Weighted clusters for the spin-1/2 XXZ model on a bond-depleted pyrochlore lattice, J = (−1, −1, −1, −1), Δ = −1.5

Spins 1/2 sit on an infinite pyrochlore lattice with 1/3 of its bonds removed. Its 3D cell has four sites (A1, A2, B1, B2), and B2(0,−1,0) is B2 shifted by (0,−1,0) cells. Each cell's eight bonds form four symmetry classes:
class 1, J₁ = −1: A1–B2(0,−1,0), A2–B1(0,1,1) (making dimers)
class 2, J₂ = −1: A1–A2, A1–A2(−1,0,0) (making chains)
class 3, J₃ = −1: A1–B1, A2–B2 (making dimers)
class 4, J₄ = −1: A1–B2, A2–B1(1,0,0) (making dimers)
H = Σ J (SˣᵢSˣⱼ + SʸᵢSʸⱼ + Δ SᶻᵢSᶻⱼ) counts each bond once, with Δ = −1.5 and ħ = 1. Bound the ground-state energy per site, e.

Bounds are rounded outwards (lower ones down, upper ones up). Gaps and percentages come from the printed numbers.

Let t₁, t₂, t₃, t₄ be the means of ⟨SˣSˣ + SʸSʸ⟩ over each class and z₁, z₂, z₃, z₄ those of ⟨SᶻSᶻ⟩ over each class. Then e = −0.5 t₁ − 0.5 t₂ − 0.5 t₃ − 0.5 t₄ + 0.75 z₁ + 0.75 z₂ + 0.75 z₃ + 0.75 z₄. One bond splits by its total Sᶻ, with levels −0.875, 0.125, 0.375. Term by term, e ≥ −2 × 0.875 = −1.7500.

Any state bounds e from above. These repeat a unit along the given cell vectors, perhaps with commuting or disjoint gates on top, so that interval arithmetic can evaluate them on the infinite lattice.
optimized unit | repeated by | e ≤
four unentangled spins | (1,0,0) (0,1,0) (0,0,1) | −0.5 + 10⁻⁶
four spins with 8 commuting gates exp(−iθSᶻSᶻ), one a bond, in local axes | (1,0,0) (0,1,0) (0,0,1) | −0.6895
one 16-site cluster | (2,−2,0) (1,0,−1) (0,1,1) | −0.6447
one 16-site cluster joined by two 4-site, two 3-site and one 2-site gate | (2,−2,0) (1,0,−1) (0,1,1) | −0.7038

For Anderson's cluster bound, spread one cell's total couplings, −2 for t₁, −2 for t₂, −2 for t₃, −2 for t₄, 3 for z₁, 3 for z₂, 3 for z₃ and 3 for z₄, over the matching terms in a cluster, to make an operator W. Averaged over its symmetry copies, ⟨W⟩ = 4e in the ground state, so e ≥ λ/4 for its lowest eigenvalue λ. The weights can be tuned, and other terms added with weights that cancel over equivalent places, since neither changes that average. These are six of 50 clusters tried with tuned weights, each the best trade-off of bound and simplicity in its size range, except V, picked as a weaker contrast:
I, A1 with its five neighbours: A1, A2(−1,0,0), B1, A2, B2, B2(0,−1,0)
II, A1 with its five neighbours and two further sites: A1, A2(−1,0,0), B1, A2, B2, B2(0,−1,0), A2(0,−1,0), A1(0,−1,0)
III, a triangle with its seven neighbours: A1, A2, B2, B1, A2(−1,0,0), B1(1,0,0), A1(1,0,0), B1(0,1,1), A1(0,1,0), B2(0,−1,0)
IV, a triangle with its seven neighbours and two further sites: A1, A2, B2, B1, A2(−1,0,0), B1(1,0,0), A1(1,0,0), B1(0,1,1), A1(0,1,0), B2(0,−1,0), A2(0,−1,0), A1(0,−1,0)
V, a class-1 bond with its six neighbours and four further sites: A1, B2(0,−1,0), A2(−1,0,0), B1, A2(0,−1,0), A1(0,−1,0), A2, B2, A1(−1,0,0), B2(−1,0,0), A1(1,−1,0), B1(1,−1,0)
VI, a triangle with its seven neighbours and four further sites: A1, A2, B2, B1, A2(−1,0,0), B1(1,0,0), A1(1,0,0), B1(0,1,1), A1(0,1,0), B2(0,−1,0), B1(0,1,0), A2(−1,1,0), A1(0,1,1), A2(−1,1,1)

The table has certified lower bounds on e, with the number of free weights in brackets. The gap is from a row's best bound to the best trial state's energy, relative to that energy's magnitude, 0.7038.
cluster | sites | bonds by class | equal weights | tuned weights | added pair terms | added four-site terms | gap | seconds
I | 6 | 1+2+2+2 | −0.9546 | −0.7811 (6) | none free | none free | 11% | 0.2
II | 8 | 1+3+3+3 | −0.9384 | −0.7721 (12) | none free | not run | 9.7% | 0.2
III | 10 | 3+3+3+3 | −0.8682 | −0.7596 (16) | −0.7563 (32) | not run | 7.5% | 1
IV | 12 | 3+4+4+4 | −0.8847 | −0.7505 (22) | −0.7457 (44) | not run | 6.0% | 6
V | 12 | 1+5+5+5 | −0.9501 | −0.7659 (24) | −0.7515 (46) | not run | 6.8% | 7
VI | 14 | 3+5+5+5 | −0.8878 | −0.7480 (28) | −0.7400 (66) | not run | 5.1% | 46
On VI, tuned weights close 76% of the gap from −0.8878 and added pair terms 4.3%.

Number the sites of I from 1 to 6. Each row's terms share its weight evenly.
for | terms | equal weight | mean in a ground state of that W | tuned weight
t₁ | 1–6 | −2 | 0.454 | −2
t₂ | 1–2 | −1 | 0.152 | −1
t₂ | 1–4 | −1 | 0.152 | −1
t₃ | 1–3 | −1 | 0.152 | −2.47
t₃ | 4–5 | −1 | 0.474 | 0.47
t₄ | 1–5 | −1 | 0.152 | −2.47
t₄ | 2–3 | −1 | 0.474 | 0.47
z₁ | 1–6 | 3 | −0.204 | 3
z₂ | 1–2 | 1.5 | −0.011 | 1.5
z₂ | 1–4 | 1.5 | −0.011 | 1.5
z₃ | 1–3 | 1.5 | −0.011 | 2.12
z₃ | 4–5 | 1.5 | −0.224 | 0.88
z₄ | 1–5 | 1.5 | −0.011 | 2.12
z₄ | 2–3 | 1.5 | −0.224 | 0.88
Equal weights let t₄ be 0.152 on 1–5 but 0.474 on the equivalent 2–3. Tuning gives these two terms the weights −2.5 and 0.47, and both means become 0.309 in a mixture of the tuned W's lowest states. For total Sᶻ = 0, 1, 2, 3, W's lowest levels are −3.1241, −3.1256, −3.0821, 3.0000. With these rounded weights, interval Cholesky factorization proves W ≥ −3.1257, so e ≥ −0.7815. The table's −0.7811 comes from a separate certificate, with the weights tuned to seven decimals.

The best lower bound is the table's entry for VI with added pair terms, whose certificate isn't printed. So −0.7400 ≤ e ≤ −0.7038, which is 0.2038 to 0.2400 below the unentangled state's −0.5. Diagonalizing 16 sites with periods (1,0,1) (1,0,−1) (1,−2,−1) gives an uncertified −0.7295.
uncertified mean | optimum of cluster VI | best trial state | difference × coefficient in e
t₁ | 0.2868 | 0.2646 | 0.0111
t₂ | 0.2156 | 0.2238 | −0.0041
t₃ | 0.2610 | 0.2665 | −0.0028
t₄ | 0.2763 | 0.2656 | 0.0054
z₁ | −0.1061 | −0.0828 | 0.0175
z₂ | −0.0393 | −0.0409 | −0.0012
z₃ | −0.0669 | −0.0676 | −0.0005
z₄ | −0.0812 | −0.0669 | 0.0107
The last column adds up to 0.0361, which differs from cluster VI's gap of 0.0362 owing to rounding.

Retuning cluster IV, without added terms, at other values of Δ gives these bounds, beside some of its uncertified means:
Δ | e ≥ | z₁ | z₂ | z₃ | z₄
−3 | −1.0199 | −0.18 | −0.04 | −0.11 | −0.08
−2.5 | −0.9216 | −0.16 | −0.03 | −0.10 | −0.08
−2 | −0.8314 | −0.14 | −0.03 | −0.09 | −0.08
−1 | −0.6803 | −0.08 | −0.04 | −0.07 | −0.07
−0.5 | −0.6201 | −0.07 | −0.04 | −0.06 | −0.06
0.5 | −0.5290 | −0.03 | −0.03 | −0.04 | −0.04
Used as a trial state at another Δ, the original ground state has energy e + (−0.5 z₁ − 0.5 z₂ − 0.5 z₃ − 0.5 z₄)(Δ + 1.5), which can't be below that row's bound. Since e ≤ −0.7038, Δ = 0.5 gives 0.5 z₁ + 0.5 z₂ + 0.5 z₃ + 0.5 z₄ ≤ (−0.5290 + 0.7038)/(−2) ≤ −0.087 and Δ = −3 gives 0.5 z₁ + 0.5 z₂ + 0.5 z₃ + 0.5 z₄ ≥ (−1.0199 + 0.7038)/1.5 ≥ −0.211.